Is Seidl's plan optimal for four electrons with a softened Coulomb repulsion?

On a continuous line, the unit cells from x = 0 to 12 have constant densities ρ = A 0.05, B 0.05, C 0.1, D 0.1, E 0.15, F 0.2, G 0.25, H 0.35, J 0.45, K 0.6, L 0.75, M 0.95. Pairs at distance d repel with w = 1/√(d² + 6.25). V is the least mean repulsion of any plan, a joint distribution of the 4 positions with density ρ.

Bounds on V are rounded outwards (lower ones down, upper ones up), and percentages come from the printed numbers. Numbers after “at least” are rounded down, and those after “within” up, as is the constant κ.

With ∫xρ = 35.05 and ∫x²ρ ≈ 336.633, the mean d² of a pair is at most (2/3)(336.633 − 1228.503/4) ≈ 19.67, which would need a fixed centre of mass. As w is falling and convex in d², V ≥ 1.178.

The running totals of ρ are 0.05, 0.1, 0.2, 0.3, 0.45, 0.65, 0.9, 1.25, 1.7, 2.3, 3.05, 4. Seidl's plan puts particles where they reach t, t + 1, t + 2 and t + 3, for t uniform in (0, 1), moving linearly through
t | positions | repulsion, at the unrounded positions
0 | 0, 7.29, 9.5, 10.93 | 1.193
0.05 | 1, 7.43, 9.58, 11 | 1.234
0.1 | 2, 7.57, 9.67, 11.05 | 1.284
0.2 | 3, 7.86, 9.83, 11.16 | 1.346
0.25 | 3.5, 8, 9.92, 11.21 | 1.381
0.3 | 4, 8.11, 10, 11.26 | 1.417
0.45 | 5, 8.44, 10.2, 11.42 | 1.497
0.65 | 6, 8.89, 10.47, 11.63 | 1.590
0.7 | 6.2, 9, 10.53, 11.68 | 1.609
0.9 | 7, 9.33, 10.8, 11.89 | 1.685
1 | 7.29, 9.5, 10.93, 12 | 1.711
Integrating over t gives V ≤ 1.499075. The plan would be optimal if w were convex in d, but w is concave below d ≈ 1.77. The tangent at d = 3.19 stays under w down to 0, and using it on that stretch makes w convex and gives V ≥ 1.466727. The two differ because neighbours come within 1.07.

A plan on cell centres becomes a continuous one, with the same distances, when all particles slide together across their cells. This one gives V ≤ 1.512:
probability | cells | d | repulsion, rounded
0.05 | AHKM | 7, 9, 11, 2, 4, 2 | 0.135 + 0.107 + 0.089 + 0.312 + 0.212 + 0.312 = 1.167
0.05 | BHKM | 6, 8, 10, 2, 4, 2 | 0.154 + 0.119 + 0.097 + 0.312 + 0.212 + 0.312 = 1.206
0.05 | CHKM | 5, 7, 9, 2, 4, 2 | 0.179 + 0.135 + 0.107 + 0.312 + 0.212 + 0.312 = 1.257
0.05 | CHLL | 5, 8, 8, 3, 3, 0 | 0.179 + 0.119 + 0.119 + 0.256 + 0.256 + 0.400 = 1.329
0.1 | DJLM | 5, 7, 8, 2, 3, 1 | 0.179 + 0.135 + 0.119 + 0.312 + 0.256 + 0.371 = 1.372
0.15 | EJLM | 4, 6, 7, 2, 3, 1 | 0.212 + 0.154 + 0.135 + 0.312 + 0.256 + 0.371 = 1.440
0.2 | FJLM | 3, 5, 6, 2, 3, 1 | 0.256 + 0.179 + 0.154 + 0.312 + 0.256 + 0.371 = 1.528
0.15 | GKKM | 3, 3, 5, 0, 2, 2 | 0.256 + 0.256 + 0.179 + 0.400 + 0.312 + 0.312 = 1.715
0.1 | GKLM | 3, 4, 5, 1, 2, 1 | 0.256 + 0.212 + 0.179 + 0.371 + 0.312 + 0.371 = 1.701
0.05 | HHLM | 0, 3, 4, 3, 4, 1 | 0.400 + 0.256 + 0.212 + 0.256 + 0.212 + 0.371 = 1.707
0.05 | HKLM | 2, 3, 4, 1, 2, 1 | 0.312 + 0.256 + 0.212 + 0.371 + 0.312 + 0.371 = 1.834

For a lower bound, take any plan and round each coordinate up or down at random, independently and without bias, to a mesh of spacing h. That adds a variance of h²/6 on average, so if w″ ≤ κ the repulsion rises by at most κh²/6 for each pair, or κh² in all. Here w″ peaks at d² = 9.375, and κ = 0.013 suffices. Whatever the plan, each cell's weight goes equally to its ends, giving node occupations m. So for any potential u on the nodes, the rounded plan costs at least the mesh bound, Σmu + min(repulsion − Σu), minimized over all their configurations. For h = 1, with an optimal u rounded:
x = 0, 1, 2, 3, 4, 5, 6, 7, 8, 9, 10, 11, 12: m = 0.025, 0.05, 0.075, 0.1, 0.125, 0.175, 0.225, 0.3, 0.4, 0.525, 0.675, 0.85, 0.475; u = 0, 0.038, 0.079, 0.132, 0.197, 0.279, 0.376, 0.501, 0.582, 0.645, 0.674, 0.63, 0.512
Rounded down, Σmu is 2.1344 and the minimum is −0.6458, with particles at 4, 8, 11 and 11.

Finer meshes, with upper bounds from sliding plans across cells of side h (the best of which stands for V in gap/V), give
h | nodes | mesh bound | κh², rounded up | V ≥ | V ≤ | gap/V | time
1 | 13 | 1.488 | 0.013 | 1.475 | 1.512 | 2.5% | 0.02 s
1/2 | 25 | 1.4953 | 0.0033 | 1.4920 | 1.5007 | 0.58% | 0.04 s
1/4 | 49 | 1.49695 | 0.00082 | 1.49613 | 1.49830 | 0.14% | 0.3 s
1/8 | 97 | 1.49735 | 0.00021 | 1.49714 | 1.49767 | 0.035% | 3 s

In the finest mesh plan, particles can coincide, and the centre of mass has variance 0.55, against 0.65 in Seidl's. A particle's mean distance to its nearest neighbour, by its cell, is (uncertified)
cell | A | B | C | D | E | F | G | H | J | K | L | M
Seidl's plan | 6.86 | 6.00 | 5.21 | 4.49 | 3.78 | 3.17 | 2.62 | 2.12 | 1.73 | 1.42 | 1.18 | 1.21
mesh plan | 6.86 | 6.00 | 5.21 | 4.49 | 3.79 | 3.30 | 2.59 | 2.16 | 1.97 | 1.06 | 0.92 | 1.28

The best of these bounds are 1.49714 ≤ V ≤ 1.49767, so Seidl's plan is too high by at least 0.093%. Changing the range in w = 1/√(d² + s), and taking the better of the mesh h = 1/8 and the bounds from Seidl's plan:
s | V ≥ | V ≤ | Seidl's plan | which is
1 | 2.0914 | 2.0926 | 2.0926 | within 0.058%, but not proved optimal
2.25 | 1.8655 | 1.8667 | 1.8667 | within 0.065%, but not proved optimal
16 | 1.13396 | 1.13416 | 1.13780 | too high by at least 0.32%
56.25 | 0.70974 | 0.70980 | 0.71275 | too high by at least 0.41%